The order of levels in a sextic potential in two dimensions

(a) A particle in two dimensions has H = −∇² + V with V = r⁶ (ħ²/2m = 1). Let E(n, ℓ) be the level with n radial nodes and angular momentum ℓ ≥ 0. Place E(1, 0) among the nodeless levels E(0, ℓ).
(b) Place E(1, 2) among the nodeless levels E(0, ℓ). The rest is as in (a).

Bounds are rounded outwards (lower ones down, upper ones up). Percentages come from the rounded numbers as printed.

(a) Sector ℓ = 0. Here ∇²ψ = ψ″ + ψ′/r, with weight r. The harmonic potential V₀ = 4r² has levels eₙ = 2(4n + 2). Since
  V − V₀ + 25/8 = r⁶ − 4r² + 25/8 = r²(r² − 1)² + 2(r² − 5/4)² ≥ 0
min–max gives E(1, 0) ≥ 12 − 25/8 = 71/8.

Take φ = e^(−3r²/2) and the orthogonal χ = (r² − 1/3)φ. Matrix elements are taken as (g, Hh) = ∫(g′h′ + Vgh). Averaging over the normalized φ², ⟨rⁿ⁺²⟩/⟨rⁿ⟩ = (n + 2)/6, so ⟨r²⟩ = 1/3, ⟨r⁴⟩ = 2/9, ⟨r⁶⟩ = 2/9, ⟨r⁸⟩ = 8/27 and ⟨r¹⁰⟩ = 40/81. Then
  (φ, Hφ) = ⟨r⁶ + 9r²⟩ = 2/9 + 3 = 29/9
  (φ, Hχ) = ⟨r⁸ − r⁶/3 + 9r⁴ − 9r²⟩ = 8/27 − 2/27 + 2 − 3 = −7/9
  (χ, Hχ) = ⟨r¹⁰ − 2r⁸/3 + 82r⁶/9 − 18r⁴ + 9r²⟩ = 40/81 − 16/81 + 164/81 − 4 + 3 = 107/81
  ‖χ‖² = ⟨r⁴ − 2r²/3 + 1/9⟩ = 2/9 − 2/9 + 1/9 = 1/9
The Ritz values solve (E − 29/9)(E − 107/9) = 49/9, so E(0, 0) ≤ 68/9 − √((13/3)² + 49/9) = 68/9 − √218/3 < 2.64 and E(1, 0) ≤ 68/9 + √((13/3)² + 49/9) = 68/9 + √218/3 < 12.48.

Sector ℓ = 1, where ψ = rf(r) times a harmonic and the weight is r³. The state f = e^(−ar²/2) has ⟨rⁿ⁺²⟩/⟨rⁿ⟩ = (n + 4)/(2a), and kinetic energy 2a. So ⟨H⟩ = 2a + 24/a³, which has a minimum near a = 2.45, and a = 5/2 gives E(0, 1) ≤ 5 + 192/125 = 817/125 < 6.54.

Sector ℓ = 3, where ψ = r³f(r) times a harmonic and the weight is r⁷. Here H ≥ inf U with U = V + div W − W² and div W = W′ + 7W/r. For W = 3r,
  div W = 24 and W² = 9r²
  U = r⁶ − 9r² + 24
  U − 40/3 = r⁶ − 9r² + 32/3 = r²(r² − 2)² + 4(r² − 13/8)² + 5/48 ≥ 0
so E(0, 3) ≥ 40/3 > 13.33.

So E(0, 1) < E(1, 0) < E(0, 3), with 8.87 ≤ E(1, 0) ≤ 12.48, a width of 39% of its numerical height above E(0, 0). These bounds don't place E(0, 2). Numerically (uncertified), E(1, 0) ≈ 11.947, E(0, 0) ≈ 2.609, E(0, 1) ≈ 6.298, E(0, 2) ≈ 10.822 and E(0, 3) ≈ 16.051.

(b) Sector ℓ = 2. Writing ψ = r²e^(2iθ)f(r) makes f a radial function in 6 dimensions, with ∇²f = f″ + 5f′/r and weight r⁵. Let ξ = P exp(−∫W dr) have one node. States that vanish at ξ's node form a subspace of codimension one, on which Barta's argument works on each side, so E(1, 2) ≥ inf U with U = Hξ/ξ = V + div W − W² + (2WP′ − ∇²P)/P and div W = W′ + 5W/r. W is chosen to cancel the pole, and primes mean d/dr. Take P = r² − 16/15 and W = 3r³/5 + 869r/400. Then
  2WP′ − ∇²P = 12r⁴/5 + 869r²/100 − 12 = (12r²/5 + 45/4)(r² − 16/15)
  V + div W − W² = 16r⁶/25 − 2607r⁴/1000 + 12839r²/160000 + 2607/200
  U = 16r⁶/25 − 2607r⁴/1000 + 396839r²/160000 + 4857/200
  U − 239/10 = (16/25)r²(r² − 21/10)² + (81/1000)(r² − 13/6)² + 283r²/32000 + 19/4000 ≥ 0
so E(1, 2) ≥ 239/10 = 23.9.

Take φ = r e^(−2r²) and the orthogonal χ = (r² − 1)φ. Averaging over the normalized φ², ⟨rⁿ⁺²⟩/⟨rⁿ⟩ = (n + 8)/8, so ⟨1/r²⟩ = 4/3, ⟨r²⟩ = 1, ⟨r⁴⟩ = 5/4, ⟨r⁶⟩ = 15/8, ⟨r⁸⟩ = 105/32 and ⟨r¹⁰⟩ = 105/16. Then
  (φ, Hφ) = ⟨r⁶ + 16r² − 8 + 1/r²⟩ = 15/8 + 16 − 8 + 4/3 = 269/24
  (φ, Hχ) = ⟨r⁸ − r⁶ + 16r⁴ − 32r² + 11 − 1/r²⟩ = 105/32 − 15/8 + 20 − 32 + 11 − 4/3 = −89/96
  (χ, Hχ) = ⟨r¹⁰ − 2r⁸ + 17r⁶ − 56r⁴ + 57r² − 14 + 1/r²⟩ = 105/16 − 105/16 + 255/8 − 70 + 57 − 14 + 4/3 = 149/24
  ‖χ‖² = ⟨r⁴ − 2r² + 1⟩ = 5/4 − 2 + 1 = 1/4
The Ritz values solve (E − 269/24)(E − 149/6) = 7921/2304, so E(0, 2) ≤ 865/48 − √((109/16)² + 7921/2304) < 10.97 and E(1, 2) ≤ 865/48 + √((109/16)² + 7921/2304) < 25.09.

Sector ℓ = 4, where ψ = r⁴f(r) times a harmonic and the weight is r⁹. Take f = φ = r e^(−2r²), so that f′/φ = 1/r − 4r. Averaging over the normalized φ², ⟨rⁿ⁺²⟩/⟨rⁿ⟩ = (n + 12)/8, so ⟨1/r²⟩ = 4/5, ⟨r²⟩ = 3/2 and ⟨r⁶⟩ = 21/4. Then
  kinetic = ⟨16r² − 8 + 1/r²⟩ = 24 − 8 + 4/5 = 84/5
  potential = ⟨r⁶⟩ = 21/4
and E(0, 4) ≤ 84/5 + 21/4 = 441/20 = 22.05.

Sector ℓ = 5, where ψ = r⁵f(r) times a harmonic and the weight is r¹¹. Here H ≥ inf U with U = V + div W − W² and div W = W′ + 11W/r. For W = 3r,
  div W = 36 and W² = 9r²
  U = r⁶ − 9r² + 36
  U − 51/2 = r⁶ − 9r² + 21/2 = (r² − 5/3)²(r² + 7/3) + (r² − 2)² + 1/54 ≥ 0
so E(0, 5) ≥ 51/2 = 25.5.

So E(0, 4) < E(1, 2) < E(0, 5), with 23.90 ≤ E(1, 2) ≤ 25.09, a width of 8.6% of its numerical height above E(0, 2). Numerically (uncertified), E(1, 2) ≈ 24.616, E(0, 2) ≈ 10.822, E(0, 4) ≈ 21.902 and E(0, 5) ≈ 28.316.